Weighted clusters for the spin-1/2 XY model in a field on the maple-leaf lattice with the diameters of its hexagons, J = (1, 1, 1, 1), Δ = 0, h = 0.4

Spins 1/2 sit on the infinite maple-leaf lattice with the diameters of its hexagons. Its 2D cell has six sites (A1 to A6), and A4(1,1) is A4 shifted by (1,1) cells. Each cell's 18 bonds form four symmetry classes:
class 1, J₁ = 1: A1–A3, A1–A6, A2–A4, A2–A5, A3–A6, A4–A5 (making triangles)
class 2, J₂ = 1: A1–A2, A3–A4(1,1), A5–A6(0,−1) (making dimers)
class 3, J₃ = 1: A1–A4(1,1), A1–A5, A2–A3(−1,−1), A2–A6, A3–A5(0,1), A4–A6(0,−1) (making hexagons)
class 4, J₄ = 1: A1–A2(1,0), A3–A4(1,2), A5–A6(1,0) (diameters, making dimers)
H = Σ J (SˣᵢSˣⱼ + SʸᵢSʸⱼ + Δ SᶻᵢSᶻⱼ) − h Σ Sᶻᵢ counts each bond once, with Δ = 0, h = 0.4 and ħ = 1. Bound the ground-state energy per site, e.

Bounds are rounded outwards (lower ones down, upper ones up). Unless stated otherwise, gaps and percentages come from the printed numbers.

Let t₁, t₂, t₃, t₄ be the means of ⟨SˣSˣ + SʸSʸ⟩ over each class, z₁, z₂, z₃, z₄ those of ⟨SᶻSᶻ⟩ over each class and m that of ⟨Sᶻ⟩ over the sites. Then e = t₁ + 0.5 t₂ + t₃ + 0.5 t₄ − 0.4 m. Let each bond take the field (1/15)|J| from each end. One bond splits by its total Sᶻ, with levels −0.5, 0.5, −1/15, 1/15. Term by term, e ≥ −3 × 0.5 = −1.5000.

Any state bounds e from above. These repeat a unit along the given cell vectors, perhaps with commuting or disjoint gates on top, so that interval arithmetic can evaluate them on the infinite lattice.
optimized unit | repeated by | e ≤
18 unentangled spins | (1,2) (1,−1) | −0.4776
18 spins with 54 commuting gates exp(−iθSᶻSᶻ), one a bond, in local axes | (1,2) (1,−1) | −0.5093
one 16-site and one 2-site cluster | (1,2) (1,−1) | −0.5003
one 16-site and one 2-site cluster joined by four 4-site gates | (1,2) (1,−1) | −0.5162

For Anderson's cluster bound, spread one cell's total couplings, 6 for t₁, 3 for t₂, 6 for t₃, 3 for t₄, 0 for z₁, 0 for z₂, 0 for z₃, 0 for z₄ and −2.4 for m, over the matching terms in a cluster, to make an operator W. Averaged over its symmetry copies, ⟨W⟩ = 6e in the ground state, so e ≥ λ/6 for its lowest eigenvalue λ. The weights can be tuned, and other terms added with weights that cancel over equivalent places, since neither changes that average. These are six of 50 clusters tried with tuned weights, each the best trade-off of bound and simplicity in its size range, except V, picked as a weaker contrast:
I, A1 with five of its six neighbours: A1, A4(1,1), A3, A6, A2, A2(1,0)
II, A1 with its six neighbours and one further site: A1, A4(1,1), A3, A6, A2, A5, A2(1,0), A6(1,0)
III, A1 with its six neighbours and three further sites: A1, A4(1,1), A3, A6, A2, A5, A2(1,0), A6(1,0), A3(0,−1), A5(1,1)
IV, A1 with its six neighbours and five further sites: A1, A4(1,1), A3, A6, A2, A5, A2(1,0), A6(1,0), A3(0,−1), A2(1,1), A5(1,1), A6(0,−1)
V, a class-1 triangle with six of its nine neighbours and three further sites: A1, A3, A6, A2, A5(0,1), A4(1,1), A5, A4(0,1), A2(1,1), A1(0,1), A6(1,0), A3(−1,−1)
VI, a square with ten of its twelve neighbours: A1, A5, A6(1,0), A2(1,0), A3(0,−1), A4(1,1), A3, A4(1,0), A2, A1(1,0), A6, A5(1,0), A6(0,−1), A5(1,1)

The table has certified lower bounds on e, with the number of free weights in brackets. The gap is from a row's best bound to the best trial state's energy, relative to that energy's magnitude, 0.5162.
cluster | sites | bonds by class | equal weights | tuned weights | added pair terms | added three-site terms | gap | seconds
I | 6 | 3+2+2+1 | −0.7332 | −0.6291 (13) | −0.6290 (15) | −0.6279 (29) | 22% | 0.3
II | 8 | 4+2+5+2 | −0.6665 | −0.5757 (25) | −0.5690 (37) | −0.5647 (105) | 9.4% | 3
III | 10 | 5+3+7+3 | −0.6406 | −0.5607 (37) | −0.5567 (67) | not run | 7.8% | 5
IV | 12 | 8+4+8+3 | −0.6230 | −0.5527 (49) | −0.5485 (105) | not run | 6.3% | 35
V | 12 | 6+3+9+3 | −0.6131 | −0.5926 (9) | −0.5875 (15) | −0.5842 (55) | 13% | 7
VI | 14 | 10+6+8+3 | −0.6409 | −0.5511 (28) | −0.5467 (62) | not run | 5.9% | 69
On VI, tuned weights close 72% of the gap from −0.6409 and added pair terms 3.5%. The 10 sites of III beat the 12 of V by 0.0275.

Number the sites of V from 1 to 12. Each row's terms share its weight evenly.
for | terms | equal weight | mean in a ground state of that W | tuned weight
t₁ | 1–2, 1–3, 2–3 | 3 | −0.148 | 3.56
t₁ | 4–7, 5–8, 6–9 | 3 | −0.207 | 2.44
t₂ | 1–4, 2–6, 3–5 | 3 | −0.045 | 3
t₃ | 1–6, 2–5, 3–4 | 2 | −0.214 | 1.66
t₃ | 1–7, 2–9, 3–8 | 2 | −0.135 | 4.1
t₃ | 4–12, 5–10, 6–11 | 2 | −0.251 | 0.24
t₄ | 7–11, 8–12, 9–10 | 3 | −0.360 | 3
z₁ | 1–2, 1–3, 2–3 | 0 | −0.052 | −0.22
z₁ | 4–7, 5–8, 6–9 | 0 | −0.054 | 0.22
z₂ | 1–4, 2–6, 3–5 | 0 | −0.017 | 0
z₃ | 1–6, 2–5, 3–4 | 0 | −0.048 | −0.1
z₃ | 1–7, 2–9, 3–8 | 0 | −0.025 | −0.82
z₃ | 4–12, 5–10, 6–11 | 0 | −0.049 | 0.92
z₄ | 7–11, 8–12, 9–10 | 0 | −0.122 | 0
m | 1, 2, 3 | −0.6 | 0.073 | −0.67
m | 4, 5, 6 | −0.6 | 0.116 | −0.35
m | 7, 8, 9 | −0.6 | 0.055 | −0.85
m | 10, 11, 12 | −0.6 | 0.089 | −0.53
Equal weights let t₃ be −0.251 on 4–12 but −0.135 on the equivalent 1–7. Tuning gives these two terms the weights 0.080 and 1.4, and both means become −0.254 in a mixture of the tuned W's lowest states. For total Sᶻ = −1, 0, 1, 2, 3, W's lowest levels are −3.2540, −3.5550, −3.5552, −3.4451, −3.2085, and no other sector goes below the least of them. With these rounded weights, interval Cholesky factorization proves W ≥ −3.5552, so e ≥ −0.5926.

That optimum still tells apart operators that the lattice makes equivalent. Added terms equalize the sets (a), (b) and (c) in turn, each the best of up to four tried, using three of the six further free weights.
set | added terms | mean just before its turn | weight
(a) | SˣSˣ + SʸSʸ on 1–5, 2–4, 3–6 | 0.143 | 0.74
(a) | SˣSˣ + SʸSʸ on 7–12, 8–10, 9–11 | 0.073 | −0.74
(b) | SˣSˣ + SʸSʸ on 1–11, 2–10, 3–12 | 0.218 | 0.61
(b) | SˣSˣ + SʸSʸ on 4–8, 5–9, 6–7 | 0.203 | −0.61
(c) | Sᶻ₁Sᶻ₅, Sᶻ₂Sᶻ₄, Sᶻ₃Sᶻ₆ | 0.015 | 0.22
(c) | Sᶻ₉Sᶻ₁₁, Sᶻ₈Sᶻ₁₀, Sᶻ₇Sᶻ₁₂ | 0.006 | −0.22
The 18 earlier weights are now 4.13, 1.87, 3, 2.07, 3.81, 0.12, 3, −0.75, 0.75, 0, −0.54, −0.4, 0.94, 0, −0.7, −0.36, −0.87, −0.47. With this rounding, W ≥ −3.5258, so e ≥ −0.5877, a gain of 0.0049. With unrounded weights, the three steps bring 80%, 17% and 3% of the gain. The table's −0.5875 comes from a separate certificate, with all 15 free weights tuned to seven decimals.

The best lower bound is the table's entry for VI with added pair terms, whose certificate isn't printed. So −0.5467 ≤ e ≤ −0.5162, which is 0.0386 to 0.0691 below the unentangled state's −0.4776.
uncertified mean | optimum of cluster VI | best trial state | difference × coefficient in e
t₁ | −0.1226 | −0.1066 | 0.0160
t₂ | 0.0242 | 0.0534 | 0.0146
t₃ | −0.2556 | −0.2659 | −0.0103
t₄ | −0.2914 | −0.2649 | 0.0133
z₁ | −0.0193 | −0.0005 | 0.0000
z₂ | 0.0061 | 0.0124 | 0.0000
z₃ | −0.0438 | −0.0326 | 0.0000
z₄ | −0.0583 | −0.0312 | 0.0000
m | 0.0870 | 0.0949 | −0.0032
The last column adds up to 0.0304, which differs from cluster VI's gap of 0.0305 owing to rounding.

Retuning cluster IV, without added terms, at other values of h gives these bounds, beside some of its uncertified means:
h | e ≥ | m
0 | −0.5382 | 0.00
0.2 | −0.5418 | 0.04
0.6 | −0.5749 | 0.14
0.8 | −0.6067 | 0.18
1.2 | −0.6948 | 0.28
Used as a trial state at another h, the original ground state has energy e + (−m)(h − 0.4), which can't be below that row's bound. Since e ≤ −0.5162, h = 1.2 gives m ≤ (−0.6948 + 0.5162)/(−0.8) ≤ 0.224 and h = 0 gives m ≥ (−0.5382 + 0.5162)/0.4 ≥ −0.055.